Two-sided bounds for a Dirac particle in the sech well

In the continuum in two dimensions (ħ = c = 1, unit mass), the radial Dirac equations are G′ + κG/r = (1 + E − V)F and F′ − κF/r = (1 − E + V)G, with V = −0.4 sech(0.4r). Bound the lowest level above −1 for κ = −1/2, κ = −3/2 and κ = 1/2. Errors are relative to the binding energy 1 − E.

Bounds are rounded outwards (lower ones down, upper ones up). Errors come from the printed numbers.

Eliminating F shows that Q = ∫[(G′ + κG/r)²/(1 + E − V) + (1 − E + V)G²] dr vanishes on an eigenfunction. Its denominator is positive for E > −1, as V ≤ 0. Completing the square with any guess y(r) for −F/G gives Q ≥ ∫(1 + y²)(L − E)G² dr, where L = V + (1 − y² + y′ − 2κy/r)/(1 + y²). So E ≥ inf L. Since Q falls as E rises, any G with Q < 0 at a trial energy under 1 puts a level below it (Talman's minimax). Averages are taken in G². From a simple start, and with coefficients from convex optimization, each step adds the term that does best and can be rounded and proved in interval arithmetic, with near ties going to the shorter formula. A few of the others, picked by rank, are compared with it, using unrounded and uncertified optima. The tables give L at a few radii, the lower bound's error, and the time to round and prove it. Errors are measured from the middle of a validated node count's interval.

Take κ = −1/2.
1. With y = 0.2, L = V + (0.96 + 0.2/r)/1.04 ≥ 0.713, tightest at r ≈ 1.6.
2. Adding r/(25 + r²) removes 89% of the error. That gain would be 95% as large with r e^(−0.1r) and 28% with 1/(10 + r). The constant drops out. With y = 2.5r/(25 + r²), y′ + y/r = 125/(25 + r²)² and L ≥ 0.7867, tightest at r ≈ 2.4.
3. Adding r/√(25 + r²) removes 97% of the error. That gain would be 98% as large with r/(100 + r²) and under 1% with e^(−5r). With y = 0.9r/(25 + r²) + 0.3086r/√(25 + r²), y′ + y/r = 45/(25 + r²)² + 0.3086(50 + r²)/(25 + r²)^(3/2) and L ≥ 0.79542, tightest at r ≈ 0 and 3.3.
4. Adding r/√(4 + r²) removes 80% of the error. That gain would be 96% as large with r/(4 + r²) and 37% with r e^(−2r). With y = 0.812r/(25 + r²) + 0.318r/√(25 + r²) + 0.00362r/√(4 + r²), y′ + y/r = 40.6/(25 + r²)² + 0.318(50 + r²)/(25 + r²)^(3/2) + 0.00362(8 + r²)/(4 + r²)^(3/2) and L ≥ 0.79566, tightest at r ≈ 1.2 and 3.3.
A node count gives 0.7957206 < E < 0.7957207.
step | L(0.2) | L(0.98) | L(2.1) | L(3.6) | L(6) | error | time
1 | 1.486 | 0.748 | 0.724 | 0.797 | 0.883 | 40% | 20 ms
2 | 0.7998 | 0.7951 | 0.7872 | 0.7962 | 0.8457 | 4.4% | 60 ms
3 | 0.79545 | 0.79567 | 0.79572 | 0.79545 | 0.79761 | 0.15% | 0.1 s
4 | 0.795771 | 0.795669 | 0.795699 | 0.795667 | 0.796442 | 0.030% | 0.3 s
G = √r e^(−0.39r) has ⟨V⟩ ≈ −0.26534 and ⟨0.39²/(1.809 − V)⟩ ≈ 0.07351, whose sum is below −0.191, so E ≤ 0.809 (6.5%). G = √r e^(−0.676√(r² + 9)) has ⟨V⟩ ≈ −0.28044318 and ⟨(0.676r/√(9 + r²))²/(1.795738 − V)⟩ ≈ 0.07618112, whose sum is below −0.204262, so E ≤ 0.795738 (0.0085%). The Schrödinger equation gives about 0.796222, rest mass included, which these bounds exclude even without the node count.

Take κ = −3/2.
1. With y = 0.23, L = V + (0.9471 + 0.69/r)/1.0529 ≥ 0.897, tightest at r ≈ 3.0 and ∞.
2. Adding r/(25 + r²) removes 70% of the error. That gain would be 92% as large with r e^(−0.2r). The constant drops out. With y = 2.2r/(25 + r²), y′ + 3y/r = 4.4(50 + r²)/(25 + r²)² and L ≥ 0.9213, tightest at r ≈ 3.6.
3. Adding r/√(25 + r²) removes 94% of the error. That gain would be 87% as large with r/(400 + r²). With y = 1.175r/(25 + r²) + 0.1788r/√(25 + r²), y′ + 3y/r = 2.35(50 + r²)/(25 + r²)² + 0.1788(100 + 3r²)/(25 + r²)^(3/2) and L ≥ 0.93099, tightest at r ≈ 0, 3.8 and 22.
A node count gives 0.9315823 < E < 0.9315824.
step | L(1) | L(2.4) | L(4) | L(6.2) | L(10) | error | time
1 | 1.1848 | 0.9054 | 0.9082 | 0.9387 | 0.9504 | 51% | 20 ms
2 | 0.9454 | 0.9275 | 0.9219 | 0.9375 | 0.9662 | 15% | 30 ms
3 | 0.93138 | 0.93143 | 0.93101 | 0.93233 | 0.93348 | 0.87% | 0.2 s
G = r^(3/2) e^(−0.44r) has ⟨V⟩ ≈ −0.158243 and ⟨0.44²/(1.9345 − V)⟩ ≈ 0.092704, whose sum is below −0.0655, so E ≤ 0.9345 (4.3%). G = r^(3/2) e^(−0.582√(r² + 9)) has ⟨V⟩ ≈ −0.16707930 and ⟨(0.582r/√(9 + r²))²/(1.931674 − V)⟩ ≈ 0.09875308, whose sum is below −0.068326, so E ≤ 0.931674 (0.13%).

Take κ = 1/2.
1. With y = −0.87/r + 0.2, y′ − y/r = 1.74/r² − 0.2/r and L ≥ 0.8884, tightest at r ≈ 2.9.
2. Adding e^(−0.5r) removes 76% of the error. That gain would be 95% as large with r e^(−r). With y = −0.43/r + 0.209 − 0.69e^(−0.5r), y′ − y/r = 0.86/r² − 0.209/r + 0.345(2 + r)e^(−0.5r)/r and L ≥ 0.9156, tightest at r ≈ 1.9, 4.0 and ∞.
3. Adding r/(1 + r²) removes 75% of the error. That gain would be 93% as large with r/√(0.25 + r²). With y = −0.68/r + 0.19 − 0.73e^(−0.5r) + 0.3102r/(1 + r²), y′ − y/r = 1.36/r² − 0.19/r + 0.365(2 + r)e^(−0.5r)/r − 0.6204r²/(1 + r²)² and L ≥ 0.9219, tightest at r ≈ 1.5 and 3.8.
A node count gives 0.9239710 < E < 0.9239711.
step | L(0.7) | L(2.1) | L(3.7) | L(5.9) | L(10) | error | time
1 | 1.1374 | 0.9073 | 0.8974 | 0.9357 | 0.9576 | 47% | 80 ms
2 | 1.0635 | 0.9159 | 0.9162 | 0.9187 | 0.9253 | 11% | 0.1 s
3 | 0.9224 | 0.9227 | 0.9220 | 0.9254 | 0.9343 | 2.7% | 0.3 s
G = r^(3/2) e^(−0.45r) has ⟨V⟩ ≈ −0.162259 and ⟨(2/r − 0.45)²/(1.9273 − V)⟩ ≈ 0.089491, whose sum is below −0.0727, so E ≤ 0.9273 (4.4%). G = r^(3/2) e^(−0.607√(r² + 9)) has ⟨V⟩ ≈ −0.17304372 and ⟨(2/r − 0.607r/√(9 + r²))²/(1.924065 − V)⟩ ≈ 0.09710808, whose sum is below −0.075935, so E ≤ 0.924065 (0.12%).

Without the node counts, the best bounds above put E(−3/2) − E(−1/2) between 0.13525 and 0.13602, and E(1/2) − E(−3/2) between −0.0098 and −0.0069, which fixes the sign of this spin–orbit splitting.